Counting the levels of NH⁷⁺ under −1.28 at R = 5

An electron in ℝ³ has H = −½Δ − 7/r_A − 1/r_B in atomic units, with A and B fixed 5 apart. How many states, not counting spin, lie below E = −1.28?

Intervals for energies are rounded outwards (lower ends down, upper ends up). The percentage comes from the printed numbers.

The united atom, of charge 8, has n < 5 there, or 1 + 4 + 9 + 16 = 30 states. The classical phase space holds 36.5. None of this is a proof.

With ξ = (r_A+r_B)/5, η = (r_B−r_A)/5 and axial angular momentum ±m, 2r_Ar_B(H + 1.28) splits into
X = −∂(ξ²−1)∂ + m²/(ξ²−1) + 16(ξ²−1) − 40ξ and Y = −∂(1−η²)∂ + m²/(1−η²) + 16(1−η²) − 30η.
Its positive prefactor keeps the number of negative directions, so each pair of eigenvalues with αᵢ + βⱼ < 0 is one level under −1.28, whose united-atom name has l = j+m and n = i+l+1. On Laguerre and Legendre series X and Y are diagonal plus squares. Dropping all squares gives αᵢ ≥ 8(2i+m+1) − m²/4 − 60 and βⱼ ≥ l(l+1) − 30. Keeping the squares among the first N and L coefficients raises these floors, and setting the other coefficients to zero gives ceilings. That brackets the number of levels at each m:
N | L | m=0 | m=1 | m=2 | m=3 | m≥4 | states | time
0 | 0 | 0–35 | 0–27 | 0–17 | 0–12 | 0–10 | 0–167 | 1 ms
2 | 3 | 5–29 | 3–20 | 3–13 | 1–5 | 0–1 | 19–107 | 7 ms
3 | 5 | 9–22 | 6–12 | 3–6 | 1–2 | 0 | 29–62 | 8 ms
4 | 7 | 11–15 | 7 | 3 | 1 | 0 | 33–37 | 9 ms
5 | 9 | 11 | 7 | 3 | 1 | 0 | 33 | 10 ms

Here are the eigenvalues, each certified to a unit in its last place, and the last β with which each α has a negative sum. All of them grow with m, so the first empty m ends the list.
m = 0: α = −37.6, −26.9, −11.5, 7.2, 28.7, …; β = −19.6, −0.1, 16.1, 27.6, 33.4, 41.6, …. −37.6 pairs up to 33.4 (1sσ to 5gσ); −26.9 pairs up to 16.1 (2sσ to 4dσ); −11.5 pairs up to −0.1 (3sσ, 4pσ); 7.2 pairs up to −19.6 (4sσ).
m = 1: α = −33.9, −20.3, −3.0, 17.2, …; β = −9.0, 9.0, 23.3, 33.1, 41.6, …. −33.9 pairs up to 33.1 (2pπ to 5gπ); −20.3 pairs up to 9.0 (3pπ, 4dπ); −3.0 pairs up to −9.0 (4pπ).
m = 2: α = −29.6, −13.7, 5.3, …; β = 1.9, 18.4, 31.3, …. −29.6 pairs up to 18.4 (3dδ, 4fδ); −13.7 pairs up to 1.9 (4dδ).
m = 3: α = −24.9, −7.1, …; β = 13.2, 28.6, …. −24.9 pairs up to 13.2 (4fφ).
m = 4: α = −20.0, …; β = 25.1, …. No sum is negative.
That makes exactly 11 + 2×(7 + 3 + 1) = 33 states.

Compared with the united atom, 5gσ and 5gπ have sunk below −1.28. As 33 > 30, merging the nuclei, which does bound the ground state from below, fails for excited ones. The last level in is 5gπ, in [−1.317, −1.316], and the first out is 5fσ, in [−1.250, −1.249]. Phase space was 11% too high.

At R = 2.5, X's last terms become 4(ξ²−1) − 20ξ, and Y's 4(1−η²) − 15η.
m = 0: α = −24.7, −18.2, −10.5, 0.2, 13.2, …; β = −8.9, 2.4, 10.9, 16.5, 23.4, 32.9, …. −24.7 pairs up to 23.4 (1sσ to 5gσ); −18.2 pairs up to 16.5 (2sσ to 5fσ); −10.5 pairs up to 2.4 (3sσ, 4pσ); 0.2 pairs up to −8.9 (4sσ).
m = 1: α = −24.14, −15.78, −6.03, 5.96, …; β = −2.46, 7.74, 15.63, 23.30, 32.91, …. −24.14 pairs up to 23.30 (2pπ to 5gπ); −15.78 pairs up to 15.63 (3pπ to 5fπ); −6.03 pairs up to −2.46 (4pπ).
m = 2: α = −23.07, −13.13, −1.80, …; β = 4.52, 14.17, 22.95, 32.85, …. −23.07 pairs up to 22.95 (3dδ to 5gδ); −13.13 pairs up to 4.52 (4dδ).
m = 3: α = −21.7, −10.3, …; β = 12.4, 22.3, …. −21.7 pairs up to 12.4 (4fφ).
m = 4: α = −20.0, …; β = 21.5, …. No sum is negative.
That makes exactly 12 + 2×(8 + 4 + 1) = 38 states. From R = 5, the list gains 5gδ, 5fπ and 5fσ.

At R = 10, X's last terms become 64(ξ²−1) − 80ξ, and Y's 64(1−η²) − 60η.
m = 0: α = −68.6, −42.6, −11.9, 22.6, 60.4, …; β = −41.5, −5.9, 26.0, 53.4, 69.9, …. −68.6 pairs up to 53.4 (1sσ to 4fσ); −42.6 pairs up to 26.0 (2sσ to 4dσ); −11.9 pairs up to −5.9 (3sσ, 4pσ); 22.6 pairs up to −41.5 (4sσ).
m = 1: α = −56.8, −28.3, 4.4, 40.7, …; β = −22.8, 11.0, 40.9, 65.6, …. −56.8 pairs up to 40.9 (2pπ to 4fπ); −28.3 pairs up to 11.0 (3pπ, 4dπ); 4.4 pairs up to −22.8 (4pπ).
m = 2: α = −44.8, −13.9, 20.7, …; β = −3.9, 28.1, 55.7, …. −44.8 pairs up to 28.1 (3dδ, 4fδ); −13.9 pairs up to −3.9 (4dδ).
m = 3: α = −32.5, 0.5, …; β = 15.1, 45.3, …. −32.5 pairs up to 15.1 (4fφ).
m = 4: α = −20.0, …; β = 34.4, …. No sum is negative.
That makes exactly 10 + 2×(6 + 3 + 1) = 30 states. From R = 5, the list loses 5gπ and 5gσ.